Magnetization steps of spins 1/2 on an octagonal prism

All 16 sites have spin s = 1/2. H = Σ J Sᵢ·Sⱼ over 24 bonds:
J = 2 on 1–9, 2–10, 3–11, 4–12, 5–13, 6–14, 7–15, 8–16
J = 1 on 1–2, 1–8, 2–3, 3–4, 4–5, 5–6, 6–7, 7–8, 9–10, 9–16, 10–11, 11–12, 12–13, 13–14, 14–15, 15–16
Bound the lowest energy E(S) of each total spin. With M the total Sᶻ, which M are provably the ground state's in H − hM?

Bounds on E(S) are rounded outwards (lower ones down, upper ones up). Gaps, steps and percentages come from the printed numbers.

The polarized state has E(8) = 16×0.25 + 8×0.5 = 8. A magnon Σ uᵢS⁻ᵢ lowers this by ε if εuᵢ = Σⱼ J sⱼ(uᵢ − uⱼ). Here Σⱼ J sⱼ is 2 on every site, which leads to ε(ε − 1)²(ε − 2)²(ε − 3)²(ε − 4)(ε² − 2ε + 1/2)²(ε² − 6ε + 17/2)² = 0. The largest ε is 4. Magnons are bosons whose hard cores and SᶻSᶻ repulsion (J > 0) only raise the energy, so E(8 − k) ≥ 8 − 4k, and ε is the saturation field. A mode with this ε has u = 1 on {1,3,5,7,10,12,14,16} and −1 on {2,4,6,8,9,11,13,15}.

For S = 4, split H − 2M into solvable pieces and their symmetry images, whose minima add up to a lower bound. S(A) sums the spins on the sites A, and a ⊗ b → c gives the sizes of two spins and of their sum. M′ is a piece's own M:
  S(1,10)·S(2,9) − M′ is least at 1 ⊗ 1 → 0: −2 − 1×0 = −2 [8 images]
Bonds in several pieces get their full J: 2×1 = 2 on 1–9 (and bonds equivalent by symmetry). The pieces' fields total 2×1 = 2 on every site. The sum is −8×2 = −16, so at M = S, E(S) ≥ −16 + 2S.

A moment bound minimizes ⟨H⟩ requiring only ⟨O†O⟩ ≥ 0 for spin polynomials O of a given degree (at degree 3, scalars and vectors on connected sites), and that S² acts as S(S+1) in the moments used. From degree 2 it also uses two facts about a sector's lowest state: ⟨[H, Sᵢ·Sⱼ×Sₖ]⟩ = 0, and ⟨[O, [H, O]]⟩ ≥ 0 for O = Σ c Sᵢ·Sⱼ. At S = 4 the sizes are 9 (<0.1 s), 230 (0.4 s) and 614 (1 s) moments. Certified bounds on E(S), with the pieces retuned for each S:
S | multiplets | magnons ≥ | pieces ≥ | degree 1 ≥ | degree 2 ≥ | degree 3 ≥ | trial ≤
7 | 15 | 4.000 | 4.000 | −10.001 | 3.999 | 3.999 | 4.000
6 | 104 | 0.000 | 0.000 | −13.501 | 0.003 | 0.123 | 0.169
5 | 440 | −4.000 | −4.000 | −16.501 | −3.586 | −3.418 | −3.324
4 | 1260 | −8.000 | −8.000 | −19.001 | −6.725 | −6.481 | −6.352
3 | 2548 | −12.000 | −10.000 | −21.001 | −9.309 | −9.032 | −8.865
2 | 3640 | −16.000 | −12.000 | −22.501 | −11.359 | −11.075 | −10.883
1 | 3432 | −20.000 | −14.000 | −23.501 | −12.887 | −12.608 | −12.467
0 | 1430 | −24.000 | −16.000 | −24.001 | −13.765 | −13.753 | −13.751

Relative to the spectrum's width, about 8 + 13.751 = 21.751, the worst gaps to the trial energies are 47% for magnons (at S = 0), 10% for pieces (at S = 0), 64% for degree 1 (at S = 7), 2.2% for degree 2 (at S = 2) and 0.88% for degree 3 (at S = 2).

M = S is lowest wherever its trial energy − hS is below the lower bound − hS′ of every other spin S′. That proves these steps below saturation:
  M = 0 between h = 0 and −12.608 + 13.751 = 1.143
  M = 1 between h = −12.467 + 13.753 = 1.286 and −11.075 + 12.467 = 1.392
  M = 2 between h = −10.883 + 12.608 = 1.725 and −9.032 + 10.883 = 1.851
  M = 3 between h = −8.865 + 11.075 = 2.21 and −6.481 + 8.865 = 2.384
  M = 4 between h = −6.352 + 9.032 = 2.68 and −3.418 + 6.352 = 2.934
  M = 5 between h = −3.324 + 6.481 = 3.157 and 0.123 + 3.324 = 3.447
  M = 6 between h = 0.169 + 3.418 = 3.587 and 4 − 0.169 = 3.831
  M = 7 between h = 4 − 0.123 = 3.877 and 8 − 4 = 4
The widest of these, at M = 0, spans 29% of the saturation field. The graph is bipartite, so Lieb–Mattis gives S = 0 at h = 0 without any numerics.